Temple's inequality by Wick ordering in two dimensions

(a) A particle in two dimensions has H = −∇² + V with V = x⁴/2 + 2x²y² + y⁴/10 + x² + y² (ħ²/2m = 1). E₀ is its lowest energy. Enclose E₀ from the mean and variance of H in a Gaussian.
(b) As in (a), with V = x⁴/2 + 2x²y² + y⁴/10 + x² + 4y².

Bounds are rounded outwards (lower ones down, upper ones up), and energy variances are rounded up. Gaps and percentages come from the rounded numbers as printed.

(a) The ground state is unchanged by every reversal of coordinates that keeps V; let E₁ be the next such level. With V₀ = 25x²/9 + 16y²/9,
  V − V₀ = (1/2)(x² + y²/3 − 16/9)² + (2/45)(y² − 25/12)² + 5x²y²/3 − 383/216
V₀'s first such excited state is the one that grows as y² times its Gaussian, at 5/3 + 4/3 + 8/3 + 8/3 = 25/3, so E₁ ≥ 25/3 − 383/216 > 13/2 = ρ. If E₁ ≥ ρ, then (H − E₀)(H − ρ) ≥ 0, so a state of mean energy η < ρ and variance σ² gives Temple's bounds η − σ²/(ρ − η) ≤ E₀ ≤ η.

If a Gaussian φ² gives x the variance α, the Wick powers :x²: = x² − α, :x³: = x³ − 3αx and :x⁴: = x⁴ − 6αx² + 3α² are orthogonal, with ⟨(:xⁿ:)²⟩ = n!αⁿ. Mixed powers are their products. In them, the constant term of Hφ/φ is η and the rest gives σ².

Take φ = e^(−x² − y²/2), with variances (1/4, 1/2). Then
  Hφ/φ = x⁴/2 + 2x²y² + y⁴/10 − 3x² + 3
    = (1/2):x⁴: + 2:x²y²: + (1/10):y⁴: − (5/4):x²: + (4/5):y²: + 427/160
  σ² = (1/2)²(3/32) + 2²(1/16) + (1/10)²(3/2) + (5/4)²(1/8) + (4/5)²(1/2) ≤ 0.804
with 40% of that from :y²:. So η = 427/160 and E₀ ≥ 427/160 − 0.804/(13/2 − 427/160) > 2.458.

Take φ = e^(−5x²/6 − 2y²/3), with variances (3/10, 3/8). Then
  Hφ/φ = x⁴/2 + 2x²y² + y⁴/10 − 16x²/9 − 7y²/9 + 3
    = (1/2):x⁴: + 2:x²y²: + (1/10):y⁴: − (23/180):x²: + (17/360):y²: + 8247/3200
  σ² = (1/2)²(243/1250) + 2²(81/1600) + (1/10)²(243/512) + (23/180)²(9/50) + (17/360)²(9/32) ≤ 0.26
with 78% of that from :x²y²:. So η = 8247/3200 and E₀ ≥ 8247/3200 − 0.26/(13/2 − 8247/3200) > 2.510.

So 2.510 ≤ E₀ ≤ 2.578, a gap of 2.7% of the zero-point energy. Numerically (uncertified) E₀ ≈ 2.5597. On the same scale the lower bounds 2.458 and 2.510 miss it by 4.0% and 1.9%, and the upper bounds 2.669 and 2.578 by 4.3% and 0.71%.

(b) With V₀ = 9x²/4 + 4y²,
  V − V₀ = (1/2)(x² − 5/4)² + y⁴/10 + 2x²y² − 25/32
V₀'s first such excited state is the one that grows as x² times its Gaussian, at 3/2 + 2 + 3 + 3 = 19/2, so E₁ ≥ 19/2 − 25/32 > 87/10 = ρ.

Take φ = e^(−x² − y²), with variances (1/4, 1/4). Then
  Hφ/φ = x⁴/2 + 2x²y² + y⁴/10 − 3x² + 4
    = (1/2):x⁴: + 2:x²y²: + (1/10):y⁴: − (7/4):x²: + (13/20):y²: + 279/80
  σ² = (1/2)²(3/32) + 2²(1/64) + (1/10)²(3/32) + (7/4)²(1/8) + (13/20)²(1/8) ≤ 0.523
with 73% of that from :x²:. So η = 279/80 and E₀ ≥ 279/80 − 0.523/(87/10 − 279/80) > 3.387.

So 3.387 ≤ E₀ ≤ 3.488, a gap of 3.0% of the zero-point energy. Numerically (uncertified) E₀ ≈ 3.4158. On the same scale the lower bound misses it by 0.84%, and the upper by 2.1%.